Densest packings on the two-sublattice honeycomb lattice that avoid given separations

The infinite two-sublattice honeycomb lattice consists of the integer points (x, y) with x − y ≡ 1 (type A) or 2 (type B) mod 3, with metric R² = x² + xy + y². Each site has an occupation n = 0 or 1. Pairs fall into symmetry classes, and no two particles may form a pair of an excluded class.

class | R² | example | pairs per site
2 | 3 | (1,0) to (0,2), A–A | 3/2
2′ | 3 | (2,0) to (0,1), B–B | 3/2
4 | 7 | (−2,0) to (0,1), A–B | 3
5 | 9 | (−2,0) to (1,0), A–A | 3/2
6′ | 12 | (−1,0) to (1,2), B–B | 3/2

Bound the greatest density θ of this hard-core gas, over all configurations, when the excluded classes are {2, 4}, {2, 2′, 4}, {2, 2′, 4, 5} or {2, 2′, 4, 5, 6′}.

An inequality that holds in every state of a small cluster can be averaged over all the cluster's symmetry images. That makes it a linear constraint on θ = ⟨n⟩ in any configuration, periodic or not. Below, a, b, c, … are the values on a cluster's sites, in order, and brackets give the classes of their pairs. In terms of the densities on each type of site, θ = (θ_A + θ_B)/2.

Excluding {2, 4}.
On the pair a (−2,0), b (0,1) [types AB; excluded], ⟨(1−a)(1−b)⟩ = 1 − θ_A − θ_B ≥ 0. Hence θ ≤ 1/2.
With vacancies on type A and particles on type B, θ = 1/2 is attained.

Excluding {2, 2′, 4}.
On the 8-site cluster a (2,−2), b (1,−1), c (3,−1), d (−1,0), e (1,0), f (0,1), g (2,1), k (0,2) [types ABABABAA], add these lines, whose means follow the arrows:
  −(a + c + e + g + k) → −5θ_A
  −(b + d + f) → −3θ_B
Over 21 allowed states the least sum is −2, so 2 − 5θ_A − 3θ_B ≥ 0. With the constraints so far, θ ≤ 1/3.
On a (1,−1), b (−1,0), c (1,0), d (0,1), e (2,1), f (−2,2), g (0,2), k (−1,3) [types BBABABAB], add:
  −(c + e + g) → −3θ_A
  −(a + b + d + f + k) → −5θ_B
Over 21 allowed states the least sum is −2, so 2 − 3θ_A − 5θ_B ≥ 0. With the constraints so far, θ ≤ 1/4.
With particles only at (1,0), (1,2), with periods (2,2), (−2,4) (8-site 2×2 cell), θ = 1/4 is attained.

Excluding {2, 2′, 4, 5}. The bound θ ≤ 1/4 still holds.
With the same packing, θ = 1/4 is attained.

Excluding {2, 2′, 4, 5, 6′}.
On a (1,−1), b (1,0), c (2,0), d (0,1), e (2,1), f (3,1), g (0,2), k (1,2), l (−1,3) [types BABBABABB], add:
  −2(b + e + g) → −6θ_A
  −3(a + f + l) → −9θ_B
  2(ab + ef + gl) − (bc + bd + ce + dg + ek + gk) → 0, in a further class 1, with R² = 1
Over 28 allowed states the least sum is −3, so 1 − 2θ_A − 3θ_B ≥ 0. With the constraints so far, θ ≤ 2/9.
On a (0,−2), b (2,−2), c (0,−1), d (1,−1), e (3,−1), f (−1,0), g (1,0), k (2,0), l (−1,1), m (2,1), o (3,1), p (−2,2), r (0,2), s (1,2), t (−2,3), u (−1,3) [types BAABABABAABBABAB], add:
  t − (b + c + e + m) − 2(l + r) − 3g → −10θ_A
  −(a + d + k + o + p + u) → −6θ_B
  ac + dg + gk + lp + mo + ru − (cd + cf + km + ms + pt + tu) → 0, in class 1
  br + el − (ct + mt) → 0, in a further class 6, with R² = 12
Over 191 allowed states the least sum is −3, so 3 − 10θ_A − 6θ_B ≥ 0. With the constraints so far, θ ≤ 7/36.
With particles only at (3,−2), (5,−2), (1,0), (0,1), (6,1), (6,2), (−3,4), (0,4), (2,4), with periods (9,−6), (3,6) (48-site cell), θ = 3/16, which is 1/144 short.

excluded classes | sites in the largest cluster that the bound uses | upper bound | packing's density | gap relative to that density
{2, 4} | 2 | 1/2 | 1/2 | 0
{2, 2′, 4} | 8 | 1/4 | 1/4 | 0
{2, 2′, 4, 5} | 8 | 1/4 | 1/4 | 0
{2, 2′, 4, 5, 6′} | 16 | 7/36 | 3/16 | 3.7%